Quantum Max Cut on a graph with 6 vertices and 10 edges, with weights

On 6 qubits, hᵢⱼ = (1 − SWAPᵢⱼ)/2 projects on a singlet. Bound the top eigenvalue λ of Σ w hᵢⱼ over the 10 edges:
w = 3 on 1–2
w = 2 on 2–3, 2–4, 2–5, 3–6, 4–6, 5–6
w = 1 on 3–4, 3–5, 4–5

Bounds are rounded outwards (lower ones down, upper ones up). Percentages come from the printed bounds, and the share of λ that the matching achieves is rounded down.

Any state's score bounds λ from below. A maximum cut, {1,3,4,5} | {2,6}, misses 3–4, 3–5, 4–5, and scores 15/2 as a product state. Singlets on the matching 1–2, 3–6, 4–5 leave 1/4 on the other edges, and score 6 + 12/4 = 9.

From above, a star of d edges has Σh ≤ (d+1)/2, so the positive parts of 2⟨h⟩ − 1 form a fractional matching. Its dual, yᵢ + yⱼ ≥ w with y = 3 on {2}, 3/2 on {6} and 1/2 on {3,4,5} (0 elsewhere), gives λ ≤ (18 + 6)/2 = 12.

Squares of Hermitian operators are nonnegative, and expand by h² = h and {hᵢⱼ, hᵢₖ} = (hᵢⱼ + hᵢₖ − hⱼₖ)/2.
  (9 − 5h₁₂ − 3(h₂₃ + h₂₄ + h₂₅))² = 81 − 42.5h₁₂ − 28.5(h₂₃ + h₂₄ + h₂₅) − 7.5(h₁₃ + h₁₄ + h₁₅) − 4.5(h₃₄ + h₃₅ + h₄₅), weight 16
  (5 − 3(h₃₆ + h₄₆ + h₅₆))² = 25 − 12(h₃₆ + h₄₆ + h₅₆) − 4.5(h₃₄ + h₃₅ + h₄₅), weight 8
  (7 − 4(h₃₆ + h₄₆ + h₅₆))² = 49 − 24(h₃₆ + h₄₆ + h₅₆) − 8(h₃₄ + h₃₅ + h₄₅), weight 15
The weighted sum is ≥ 0, with constant 16×81 + 8×25 + 15×49 = 2231. Dropping non-edges, each coefficient of −h should reach 228w:
  1–2: 16×42.5 = 680, short by 4
  2–3, 2–4, 2–5: 16×28.5 = 456
  3–4, 3–5, 4–5: 16×4.5 + 8×4.5 + 15×8 = 228
  3–6, 4–6, 5–6: 8×12 + 15×24 = 456
Since h ≤ 1, λ ≤ (2231 + 4)/228 < 9.8027.

Diagonalization certifies 9.62249 ≤ λ ≤ 9.62250. Measured from the lower end, the stars are 25% off and these squares 1.9%. At level k of a hierarchy, a semidefinite program finds the best sum of squares of degree-k polynomials in Paulis or swaps:
  Pauli level 1 (7 moments): λ ≤ 13.5001, 40% off
  swap level 1 (19 moments): λ ≤ 9.62329, 0.0083% off
  Pauli level 2 (19 moments): λ ≤ 9.62265, 0.0017% off
  swap level 2 (23 moments): λ ≤ 9.62250, <0.001% off

Total spin 3 scores 0. For each lower total spin S, the top eigenvalue, and its bound from swap level 1 with ⟨hS²⟩ = S(S+1)⟨h⟩ imposed:
  S = 2, irrep [5,1], dimension 6 − 1 = 5: 6; bound 6.001
  S = 1, irrep [4,2], dimension 15 − 6 = 9: x/2 ≈ 9.622, where x² − 26x + 130 = 0; bound 9.623
  S = 0, irrep [3,3], dimension 20 − 15 = 5: x/2 ≈ 9.179, where x² − 28x + 177 = 0; bound 9.180
Only S = 1 has a bound reaching λ.

By the printed squares alone, the matching achieves 9/9.8027 ≥ 91.8% of λ.